The size of the ground state of the Lennard-Jones (6,4) potential, from energies alone

In the continuum in three dimensions, H = −∇² + V(r) (ħ = 1, mass ½), with V(r) = 30(2/r⁶ − 3/r⁴). Without its wavefunction, bound the ground state's kinetic energy ⟨T⟩, ⟨r²⟩, ⟨1/r⟩, the probability P of r < 1.2, and the polarizability α, defined by the second-order shift −½αF² under a potential Fz. Each gap is relative to the middle of its interval.

Bounds are rounded outwards (lower ones down, upper ones up), and the least transition energy Δ is rounded down. Gaps and other percentages come from the printed numbers.

Validated node counts give −14.543651 < E < −14.54365 for the ground state, and put the lowest p level above −13.081948. So every dipole transition costs at least Δ = 1.4617. The Thomas–Reiche–Kuhn sum Σ(Eₙ − E)|⟨n|z|0⟩|² = 1 then gives ⟨r²⟩ ≤ 3/Δ ≤ 2.0525 and ⟨T⟩ ≥ 3Δ/4 ≥ 1.0962 (Bertlmann–Martin).

For any f, the ground-state energy E(δ) of H + δf is concave in δ, with slope ⟨f⟩ at 0. So ⟨f⟩ lies between (E(δ) − E)/δ and (E − E(−δ))/δ, which need only lower bounds on E(±δ) and the upper bound on E. A numerical wavefunction was used to choose the size of δ, but any δ gives valid bounds.

For f = T, which changes the mass:
δ | E(δ) above | lower | E(−δ) above | upper | gap
0.1 | −13.9583 | 5.85 | −15.1752 | 6.32 | 7.7%
0.02 | −14.423105 | 6.027 | −14.666032 | 6.120 | 1.5%
0.004 | −14.519397 | 6.063 | −14.567979 | 6.083 | 0.33%

For f = r², H − δf is unbounded below, which gives no upper bound:
δ | E(δ) above | lower
0.5 | −13.77153 | 1.544
0.1 | −14.388215 | 1.5543
0.02 | −14.512521 | 1.55645

For f = 1/r:
δ | E(δ) above | lower | E(−δ) above | upper | gap
1 | −13.70007 | 0.8435 | −15.38985 | 0.8462 | 0.32%
0.2 | −14.374723 | 0.84463 | −14.712683 | 0.84517 | 0.064%
0.04 | −14.509857 | 0.84482 | −14.577449 | 0.84498 | 0.019%

For P, f is 1 inside r = 1.2 and 0 outside:
δ | E(δ) above | lower | E(−δ) above | upper | gap
2 | −13.5675 | 0.488 | −15.5941 | 0.526 | 7.5%
0.4 | −14.342370 | 0.5032 | −14.747901 | 0.5107 | 1.5%
0.08 | −14.503157 | 0.5061 | −14.584264 | 0.5077 | 0.32%

From ⟨T⟩ ≤ 6.083, Heisenberg's inequality gives ⟨r²⟩ ≥ 2.25/⟨T⟩ ≥ 0.36988, and its Coulomb version gives ⟨1/r⟩ ≤ √⟨T⟩ ≤ 2.4664. The first is exact for a Gaussian and the second for an exponential. At the uncertified true values, ⟨T⟩ ≈ 6.0727, ⟨r²⟩ ≈ 1.5570 and ⟨1/r⟩ ≈ 0.84490, these two inequalities miss by 76% and 192%, while the sum rule misses ⟨r²⟩ by 32% and ⟨T⟩ by 82%.

Altogether 1.55645 ≤ ⟨r²⟩ ≤ 2.0525. Since α = 2Σ|⟨n|z|0⟩|²/(Eₙ − E), Cauchy–Schwarz with the sum rule gives α ≥ ⟨r²⟩²/4.5 ≥ 0.53 (Kirkwood), and replacing each denominator by Δ gives α ≤ 2⟨r²⟩/(3Δ) ≤ 0.94.

The same steps for other parameters, each with its own small δ:
- V = 150(2/r⁶ − 3/r⁴) has Δ = 1.7624 and 1.321 ≤ ⟨T⟩ ≤ 17.66, so 0.1274 ≤ ⟨r²⟩ ≤ 1.703, which miss the uncertified 1.1948 by 89% and 43%. Concavity gives ⟨r²⟩ ≥ 1.194, so 0.316 ≤ α ≤ 0.645.
- V = 1000(2/r⁶ − 3/r⁴) has Δ = 1.9084 and 1.431 ≤ ⟨T⟩ ≤ 51.17, so 0.04397 ≤ ⟨r²⟩ ≤ 1.572, which miss the uncertified 1.0680 by 96% and 47%. Concavity gives ⟨r²⟩ ≥ 1.067, so 0.252 ≤ α ≤ 0.550.